When does a Dirac level dive? Critical couplings of a hollow shell of charge

In the continuum in three dimensions (ħ = c = 1, unit mass), the radial Dirac equations are G′ + κG/r = (1 + E − V)F and F′ − κF/r = (1 − E + V)G. Here V = −ζf, with f = 1/0.23 for r < 0.23 and 1/r beyond. For κ = −1, 1 and −2, bound the ζ at which the lowest level reaches the lower continuum, E = −1. Errors are relative to that ζ.

Bounds are rounded outwards (lower ones down, upper ones up). Errors come from the printed numbers.

At E = −1, eliminating F leaves the form ∫[(G′ + κG/r)²/(ζf) + (2 − ζf)G²] dr, which is positive until the level dives. Completing the square with any y(r) gives ζ ≥ inf L, where L = (2 + y′ − 2κy/r)/((1 + y²)f). Setting the form to zero for a trial G, with averages in G², gives ζ ≤ (1 + √(1 + PK))/P, with P = ⟨f⟩ and K = ⟨(G′/G + κ/r)²/f⟩. From a simple start, and with coefficients from convex optimization, each step adds the term that does best and can be rounded and proved in interval arithmetic, with near ties going to the shorter formula. A few of the others, picked by rank, are compared with it, using unrounded and uncertified optima. The tables give L at a few radii, the lower bound's error, and the time to round and prove it. Errors are measured from the middle of a validated node count's interval.

Take κ = −1.
1. With y = 0.8, L = (2 + 1.6/r)/(1.64f) ≥ 1.25, tightest at r ≈ 0.23.
2. Adding r e^(−10r) removes 76% of the error. That gain would be 99% as large with r/(0.01 + r²) and 52% with r/√(0.04 + r²). With y = 1.03 − 19.9r e^(−10r), y′ + 2y/r = 2.06/r + 199(r − 0.3)e^(−10r) and L ≥ 1.65, tightest at r ≈ 0.090, 0.23 and 0.51.
3. Adding √r removes 38% of the error. That gain would be 94% as large with e^(−r) and 29% with r/(0.0004 + r²). With y = 0.4 − 13.5r e^(−10r) + 1.03√r, y′ + 2y/r = 0.8/r + 27(5r − 1.5)e^(−10r) + 2.575/√r and L ≥ 1.698, tightest at r ≈ 0.074, 0.23 and 0.59.
A node count gives 1.7779 < ζ < 1.7780.
step | L(0.07) | L(0.18) | L(0.34) | L(0.65) | L(1) | error | time
1 | 3.49 | 1.53 | 1.39 | 1.77 | 2.20 | 30% | 10 ms
2 | 1.80 | 1.83 | 1.72 | 1.70 | 1.97 | 7.2% | 70 ms
3 | 1.710 | 1.902 | 1.771 | 1.701 | 1.768 | 4.5% | 0.1 s
G = r e^(−3.5r) has P ≈ 2.77914 and K = ⟨3.5²/f⟩ ≈ 5.44664, so ζ ≤ 1.806 (1.6%). G = r² e^(−7.7√r) has P ≈ 2.69938 and K = ⟨(1/r − 3.85/√r)²/f⟩ ≈ 5.11780, so ζ ≤ 1.797 (1.1%).

Take κ = 1.
1. With y = −0.8, L = (2 + 1.6/r)/(1.64f) ≥ 1.25, tightest at r ≈ 0.23.
2. Adding 1/r removes 82% of the error. That gain would be 99% as large with 1/(0.01 + r). With y = 0.4 − 0.316/r, y′ − 2y/r = −0.8/r + 0.948/r² and L ≥ 1.94, tightest at r ≈ 0.23 and 0.65.
A node count gives 2.0962 < ζ < 2.0963.
step | L(0.07) | L(0.17) | L(0.31) | L(0.6) | L(1) | error | time
1 | 3.49 | 1.60 | 1.35 | 1.71 | 2.20 | 40% | 10 ms
2 | 2.36 | 2.21 | 2.08 | 1.95 | 2.13 | 7.5% | 70 ms
G = r² e^(−4.6r) has P ≈ 2.19897 and K = ⟨(3/r − 4.6)²/f⟩ ≈ 5.80152, so ζ ≤ 2.142 (2.2%). G = r^(7/2) e^(−11√r) has P ≈ 2.19929 and K = ⟨(4.5/r − 5.5/√r)²/f⟩ ≈ 5.61691, so ζ ≤ 2.117 (0.99%).

Take κ = −2.
1. With y = 0.9, L = (2 + 3.6/r)/(1.81f) ≥ 2.24, tightest at r ≈ 0.23.
2. Adding r/(0.01 + r²) removes 81% of the error. That gain would be 96% as large with r e^(−10r). With y = 1.65 − 0.278r/(0.01 + r²), y′ + 4y/r = 6.6/r − 139(1 + 60r²)/(1 + 100r²)² and L ≥ 2.631, tightest at r ≈ 0.091, 0.23 and 0.66.
A node count gives 2.7221 < ζ < 2.7222.
step | L(0.1) | L(0.22) | L(0.37) | L(0.64) | L(1) | error | time
1 | 4.83 | 2.33 | 2.40 | 2.70 | 3.09 | 18% | 10 ms
2 | 2.671 | 2.714 | 2.704 | 2.632 | 2.688 | 3.3% | 0.1 s
G = r² e^(−5.8r) has P ≈ 2.66680 and K = ⟨5.8²/f⟩ ≈ 14.7383, so ζ ≤ 2.756 (1.2%). G = r^(7/2) e^(−12√r) has P ≈ 2.53978 and K = ⟨(1.5/r − 6/√r)²/f⟩ ≈ 13.5478, so ζ ≤ 2.737 (0.55%).

The local and trial bounds alone prove that κ = −1 dives before κ = 1, and prove that κ = 1 dives before κ = −2.